A wire network of eight cells at flux 3/10 per square

· · · 1 ·
2 3 4 5 ·
6 6 · 7 8

Equal digits mark the unit squares of one cell, and thin wires follow the cells' outlines. With f = 3/10 flux quanta per square, bound the lowest eigenvalue λ of (−i d/ds − a)², where a is the vector potential along a wire and junctions are Kirchhoff. In a superconductor, λ sets the Little–Parks shift of Tc.

Bounds are rounded outwards (lower ones down, upper ones up). Percentages come from the printed bounds.

From the picture's lower left corner, the junctions are at A(1, 2), B(2, 2), C(3, 2), D(4, 2), E(0, 1), F(1, 1), G(2, 1), H(3, 1), I(4, 1), J(4, 0). A ring of length P whose flux is δ from an integer costs at least (2πδ/P)². Share out each wire's kinetic energy among rings:

cells enclosed | wires | P | flux | level | share | share×level ≥
1 | CD CD′ | 4 | 3/10 | 9π²/400 | 5/12 | 0.092
2 | AE AF EF | 4 | 3/10 | 9π²/400 | 5/12 | 0.092
3 | AB AF BG FG | 4 | 3/10 | 9π²/400 | 5/12 | 0.092
4 | BC BG CH GH | 4 | 3/10 | 9π²/400 | 1/6 | 0.037
5 | CD CH DI HI | 4 | 3/10 | 9π²/400 | 1/12 | 0.018
6 | EF EG FG | 6 | 3/5 | 4π²/225 | 7/12 | 0.102
7 | HI HJ IJ | 4 | 3/10 | 9π²/400 | 1/6 | 0.037
8 | IJ IJ′ | 4 | 3/10 | 9π²/400 | 1/3 | 0.074
1, 5 | CD′ CH DI HI | 6 | 3/5 | 4π²/225 | 1/6 | 0.029
4, 5 | BC BG CD DI GH HI | 6 | 3/5 | 4π²/225 | 1/4 | 0.043
5, 7 | CD CH DI HJ IJ | 6 | 3/5 | 4π²/225 | 1/6 | 0.029
7, 8 | HI HJ IJ′ | 6 | 3/5 | 4π²/225 | 1/3 | 0.058
2, 3, 4, 6 | AB AE BC CH EG GH | 10 | 3/2 | π²/100 | 5/12 | 0.041
1, 4, 5, 7, 8 | BC BG CD′ DI GH HJ IJ′ | 12 | 3/2 | π²/144 | 1/6 | 0.011

No wire's shares may exceed 1 in all, and each wire collects share×level from every ring through it. The phase θ is for later.

wire | cells beside it | ℓ | θ = 2πf∫x dy | share used | cost per probability
AB | 3 | 1 | 0 | 5/6 | 0.092 + 0.041 = 0.133
AE | 2 | 2 | 0 | 5/6 | 0.092 + 0.041 = 0.133
AF | 2, 3 | 1 | −3π/5 | 5/6 | 0.092 + 0.092 = 0.184
BC | 4 | 1 | 0 | 1 | 0.037 + 0.043 + 0.041 + 0.011 = 0.132
BG | 3, 4 | 1 | −6π/5 | 1 | 0.092 + 0.037 + 0.043 + 0.011 = 0.183
CD | 1, 5 | 1 | 0 | 11/12 | 0.092 + 0.018 + 0.043 + 0.029 = 0.182
CD′ | 1 | 3 | −3π/5 | 3/4 | 0.092 + 0.029 + 0.011 = 0.132
CH | 4, 5 | 1 | −9π/5 | 1 | 0.037 + 0.018 + 0.029 + 0.029 + 0.041 = 0.154
DI | 5 | 1 | −12π/5 | 5/6 | 0.018 + 0.029 + 0.043 + 0.029 + 0.011 = 0.130
EF | 2, 6 | 1 | 0 | 1 | 0.092 + 0.102 = 0.194
EG | 6 | 4 | 6π/5 | 1 | 0.102 + 0.041 = 0.143
FG | 3, 6 | 1 | 0 | 1 | 0.092 + 0.102 = 0.194
GH | 4 | 1 | 0 | 1 | 0.037 + 0.043 + 0.041 + 0.011 = 0.132
HI | 5, 7 | 1 | 0 | 1 | 0.018 + 0.037 + 0.029 + 0.043 + 0.058 = 0.185
HJ | 7 | 2 | −9π/5 | 5/6 | 0.037 + 0.029 + 0.058 + 0.011 = 0.135
IJ | 7, 8 | 1 | −12π/5 | 2/3 | 0.037 + 0.074 + 0.029 = 0.140
IJ′ | 8 | 3 | −3π | 5/6 | 0.074 + 0.058 + 0.011 = 0.143

The cheapest wire bounds the whole, so λ ≥ 0.130, set by DI. From above, London's trial state has constant modulus. If its phase winds (0, 0, 0, 0, 1, 1, 0, 0) times around the cells, its loop currents 2πj obey Kirchhoff's equations, with lengths as resistances and winding − flux as the source:

4j₁ − j₅ = −3/10
4j₂ − j₃ − j₆ = −3/10
−j₂ + 4j₃ − j₄ − j₆ = −3/10
−j₃ + 4j₄ − j₅ = −3/10
−j₁ − j₄ + 4j₅ − j₇ = 1 − 3/10
−j₂ − j₃ + 6j₆ = 1 − 3/5
−j₅ + 4j₇ − j₈ = −3/10
−j₇ + 4j₈ = −3/10

Thus j ≈ (−0.0423, −0.0935, −0.1074, −0.0691, 0.1309, 0.0332, −0.0651, −0.0913), and Σj×(right side) ≈ 0.2455. Times 4π², over the total length 26, this gives λ ≤ 0.3728. The windings (0, 0, 0, 1, 0, 1, 0, 0) give the next-lowest value, 0.4267.

Solving on each wire gives an exact count. The levels below k² number Σ⌊kℓ/π⌋ plus the negative pivots of the Hermitian matrix with diagonal Σ cot kℓ and off-diagonals −Σexp(iθ)/sin kℓ.

Here every kℓ is below π, so only the pivots count.

k | pivots, A to J | count
0.5049 | 4.25, 4.42, 4.52, 2.79, 1.53, 1.60, 0.669, 1.49, 2.29, 0.037 | 0
0.505 | 4.25, 4.42, 4.52, 2.79, 1.53, 1.60, 0.662, 1.46, 2.25, −0.029 | 1

The count gives 0.25492 ≤ λ ≤ 0.25503. The rings reach 51% of that upper bound, and London's exceeds it by 46%.

The three methods at this and other fields:

flux f | rings' bound, best shares | λ | London's bound | windings
1/20 | 0.0104 | 0.0179 to 0.0180 | 0.0181 | (0, 0, 0, 0, 0, 0, 0, 0)
1/10 | 0.0395 | 0.0703 to 0.0704 | 0.0722 | (0, 0, 0, 0, 0, 0, 0, 0)
1/5 | 0.106 | 0.230 to 0.231 | 0.250 | (0, 0, 0, 0, 0, 1, 0, 0)
3/10 | 0.139 | 0.25492 to 0.25503 | 0.373 | (0, 0, 0, 0, 1, 1, 0, 0)
2/5 | 0.0820 | 0.258 to 0.259 | 0.473 | (0, 0, 1, 0, 1, 1, 0, 0)
1/2 | 0.154 | 0.238 to 0.239 | 0.478 | (0, 0, 1, 0, 1, 1, 0, 1)